Building Bazley's bound for ¹Σ⁺, ³Σ⁺ and ³Π in CH₂⁶⁺ (line with spacings R and 3R/2, R = 1 bohr)

Two electrons move in the continuum around fixed nuclei: C, H(1) and H(2) lie on a line in that order, with spacings R and 3R/2, where R = 1. In atomic units Ĥ = h₁ + h₂ + 1/r₁₂, with h = −∇²/2 − 6/r_C − 1/r_H(1) − 1/r_H(2). Energies omit the nuclear repulsion, 6/1 + 1/1.5 + 6/2.5 ≈ 9.067. The point group is C∞v, of whose rotations about the z axis only multiples of 45° are used to sort the states. In each of the sectors ¹Σ⁺ (totally symmetric), ³Σ⁺ and ³Π (transforming like x), the levels are E₀ ≤ E₁ ≤ …, with each multiplet counted once. Which configurations carry the lower bound on E₀?

Bounds are rounded outwards (lower ones down, upper ones up). Gaps and percentages come from the printed numbers.

The states of h below −1.55 are counted by the eigenvalues above 1 of its Birman–Schwinger kernel. Expanding that in 1950 Sturmians, with a bound on the rest, shows that eigenvalue number 31 is at most 0.981, so there are only 30: 10×σ + 6×π + 3×δ + φ. Gaussian orbitals |i⟩ approximate those, and 6×σ + 3×π + δ more, marked °, allow for correlation. Bounds on their residuals prove h ≥ Σ eᵢ|i⟩⟨i| − 1.55(1 − P), where P projects on all 44. These are the main ones used below, with their radius about the centre of charge, their mean inverse distance from each kind of centre (which shows where they sit) and their e:

orbital | √⟨r²⟩ | ⟨1/r_C⟩ | ⟨1/r_H(1)⟩ | ⟨1/r_H(2)⟩ | e
1σ | 0.521 | 6.00 | 1.00 | 0.40 | −19.413
2σ | 0.768 | 1.47 | 1.76 | 0.54 | −6.577
1π | 0.955 | 1.54 | 0.90 | 0.40 | −5.767
3σ | 1.24 | 1.54 | 0.66 | 0.34 | −5.486
4σ | 1.6 | 0.80 | 1.04 | 0.99 | −3.816
2π | 1.6 | 0.76 | 0.82 | 0.52 | −3.232
3π | 2.1 | 0.72 | 0.53 | 0.31 | −2.802
6σ | 2.4 | 0.72 | 0.42 | 0.26 | −2.660
7σ | 2.3 | 0.63 | 0.71 | 1.05 | −2.502
8σ | 2.7 | 0.46 | 0.51 | 0.48 | −2.031
5π | 3.0 | 0.45 | 0.47 | 0.34 | −1.863
6π | 3.6 | 0.42 | 0.34 | 0.23 | −1.665
11σ° | 1.8 | 1.23 | 1.03 | 0.55 | −1.273
7π° | 2.0 | 1.24 | 0.65 | 0.36 | −0.627
12σ° | 1.9 | 1.29 | 1.33 | 0.42 | −0.352
13σ° | 1.9 | 1.21 | 1.52 | 0.41 | −0.109
15σ° | 0.64 | 4.64 | 1.16 | 0.42 | 8.934
9π° | 0.69 | 4.32 | 0.98 | 0.40 | 9.276
16σ° | 0.66 | 9.84 | 0.97 | 0.39 | 15.099

Without repulsion a configuration has its bare energy, the sum of its e. A state with an electron outside P is only known to lie above −19.413 − 1.55 = −20.963, a ceiling on every bound from these orbitals. Bazley's projection restores part of the repulsion: by Cauchy–Schwarz, 1/r₁₂ is at least the operator that is (Q r₁₂ Q)⁻¹ on a set Q of configurations and 0 elsewhere, so that replacement lowers every level. A bound is set either by an eigenvalue of the matrix inside Q or by something left outside. Q starts from the lowest configuration. Each later step adds the lowest one outside if that holds the bound down, and otherwise the one that gains most at that step. The first few give a certificate: with their bare energies D on a diagonal and a rounded matrix M ≥ Q r₁₂ Q, completing squares in D + M⁻¹ − x leaves as many negative ones as there are eigenvalues below x. That is done with the exact M⁻¹ and shown rounded, without terms under 0.0005, and rounding M and x can leave it a little below the table's row for the same configurations. The conclusions use each table's last row, and not these short certificates.

¹Σ⁺ has 16·17/2 (σ⊗σ) + 9·10/2 (π⊗π) + 4·5/2 (δ⊗δ) + 1·2/2 (φ⊗φ) = 192 configurations. From above, 128 correlated Gaussians give −35.2130, which leaves 3.6130 to recover from bare (1σ)².

added to Q | its bare energy | bound set by | E₀ ≥ | recovered
(1σ)² | −19.413 − 19.413 = −38.826 | Q's matrix | −36.084 | 75.9%
1σ 16σ° | −19.413 + 15.099 = −4.314 | Q's matrix | −36.018 | 77.7%
1σ 3σ | −19.413 − 5.486 = −24.899 | Q's matrix | −35.947 | 79.7%
1σ 2σ | −19.413 − 6.577 = −25.990 | Q's matrix | −35.914 | 80.6%
1σ 12σ° | −19.413 − 0.352 = −19.765 | Q's matrix | −35.888 | 81.3%
1σ 6σ | −19.413 − 2.660 = −22.073 | Q's matrix | −35.863 | 82.0%
1σ 13σ° | −19.413 − 0.109 = −19.522 | Q's matrix | −35.842 | 82.6%
all 192 |  | Q's matrix | −35.468 | 92.9%

For the first three, with x = −35.959:

rows of M | rows of M⁻¹, to four decimals | diagonal of D + M⁻¹ − x
0.366  −0.061  −0.086 | 2.8820  0.4794  0.2971 | 0.0150
−0.061  0.407  −0.065 | 0.4794  2.5642  0.2214 | 34.2092
−0.086  −0.065  0.939 | 0.2971  0.2214  1.1075 | 12.1675

The quadratic form is about 34.209(v₂ + 0.014v₁ + 0.006v₃)² + 12.166(v₃ + 0.024v₁)² + 0.0011v₁². Outside Q nothing is below 1σ 2σ at −25.990, so E₀ ≥ −35.959, against the table's −35.947.

³Σ⁺ has 16·15/2 (σ⊗σ) + 9·8/2 (π⊗π) + 4·3/2 (δ⊗δ) = 162 configurations. From above, 256 correlated Gaussians give −24.7852, which leaves 1.2048 to recover from bare 1σ 2σ.

added to Q | its bare energy | bound set by | E₀ ≥ | recovered
1σ 2σ | −19.413 − 6.577 = −25.990 | Q's matrix | −24.938 | 87.3%
1σ 4σ | −19.413 − 3.816 = −23.229 | Q's matrix | −24.911 | 89.6%
1σ 7σ | −19.413 − 2.502 = −21.915 | 1σ 3σ | −24.899 | 90.6%
1σ 3σ | −19.413 − 5.486 = −24.899 | Q's matrix | −24.897 | 90.7%
1σ 11σ° | −19.413 − 1.273 = −20.686 | Q's matrix | −24.878 | 92.3%
1σ 15σ° | −19.413 + 8.934 = −10.479 | Q's matrix | −24.870 | 93.0%
1σ 8σ | −19.413 − 2.031 = −21.444 | Q's matrix | −24.865 | 93.4%
all 162 |  | Q's matrix | −24.805 | 98.4%

For the first three, with x = −24.899:

rows of M | rows of M⁻¹, to four decimals | diagonal of D + M⁻¹ − x
0.951  −0.236  −0.122 | 1.1069  0.1744  0.0945 | 0.0159
−0.236  1.778  −0.517 | 0.1744  0.6278  0.1451 | 2.2978
−0.122  −0.517  2.384 | 0.0945  0.1451  0.4558 | 3.4398

The quadratic form is about 3.440(v₃ + 0.027v₁ + 0.042v₂)² + 2.292(v₂ + 0.074v₁)² + 0.0007v₁². Outside Q nothing is below 1σ 3σ at −24.899, so E₀ ≥ −24.899.

³Π has 16·9 (σ⊗π) + 9·4 (π⊗δ) + 4·1 (δ⊗φ) = 184 configurations. From above, 128 correlated Gaussians give −23.8562, which leaves 1.3238 to recover from bare 1σ 1π.

added to Q | its bare energy | bound set by | E₀ ≥ | recovered
1σ 1π | −19.413 − 5.767 = −25.180 | Q's matrix | −24.037 | 86.3%
1σ 3π | −19.413 − 2.802 = −22.215 | Q's matrix | −24.009 | 88.5%
1σ 7π° | −19.413 − 0.627 = −20.040 | Q's matrix | −23.994 | 89.6%
1σ 6π | −19.413 − 1.665 = −21.078 | Q's matrix | −23.980 | 90.6%
1σ 2π | −19.413 − 3.232 = −22.645 | Q's matrix | −23.967 | 91.6%
1σ 9π° | −19.413 + 9.276 = −10.137 | Q's matrix | −23.957 | 92.4%
1σ 5π | −19.413 − 1.863 = −21.276 | Q's matrix | −23.948 | 93.1%
all 184 |  | Q's matrix | −23.879 | 98.3%

For the first three, with x = −23.997:

rows of M | rows of M⁻¹, to four decimals | diagonal of D + M⁻¹ − x
0.876  −0.223  −0.118 | 1.1973  0.1582  0.1148 | 0.0143
−0.223  1.860  −0.238 | 0.1582  0.5693  0.0989 | 2.3513
−0.118  −0.238  1.559 | 0.1148  0.0989  0.6652 | 4.6222

The quadratic form is about 4.622(v₃ + 0.025v₁ + 0.021v₂)² + 2.349(v₂ + 0.066v₁)² + 0.0011v₁². Outside Q nothing is below 1σ 2π at −22.645, so E₀ ≥ −23.997, against the table's −23.994.

Taking out of the full Q every configuration with an orbital of one symmetry lowers the bounds by:

orbitals | ¹Σ⁺ | ³Σ⁺ | ³Π
σ | 3.358 (to bare (1σ)²) | 1.185 (to bare 1σ 2σ) | 1.301 (to bare 1σ 1π)
π | 0.113 | 0.013 | 1.301 (to bare 1σ 1π)
δ | 0.001 | under 0.001 | 0.014
φ | under 0.001 | unused | under 0.001

The full bounds took 25 s. In the vector that attains each (uncertified), the slack comes from the projected repulsion and from replacing h by e. Those two parts reach from the unrounded bound up to that vector's own true energy, and so need not add up to the gap to the Gaussians' upper bound. That gap is also given relative to the ionization energy (the ion's ground energy, from a separate trial function, less this level's upper bound: −19.403 + 35.213 = 15.810 for ¹Σ⁺, −19.403 + 24.785 = 5.382 for ³Σ⁺, −19.403 + 23.856 = 4.453 for ³Π).

sector | leading weights | true − projected repulsion | ⟨h₁ + h₂⟩ − bare | gap
¹Σ⁺ | (1σ)² 0.994, 1σ 3σ 0.0017, 1σ 2σ 0.0011 | 3.5037 − 3.2600 = 0.2437 | 0.0254 | 0.2550 (1.6%)
³Σ⁺ | 1σ 2σ 0.979, 1σ 4σ 0.0092, 1σ 3σ 0.0064 | 1.1347 − 1.1282 = 0.0065 | 0.0158 | 0.0198 (0.37%)
³Π | 1σ 1π 0.980, 1σ 3π 0.0093, 1σ 2π 0.0063 | 1.2433 − 1.2333 = 0.0100 | 0.0152 | 0.0228 (0.51%)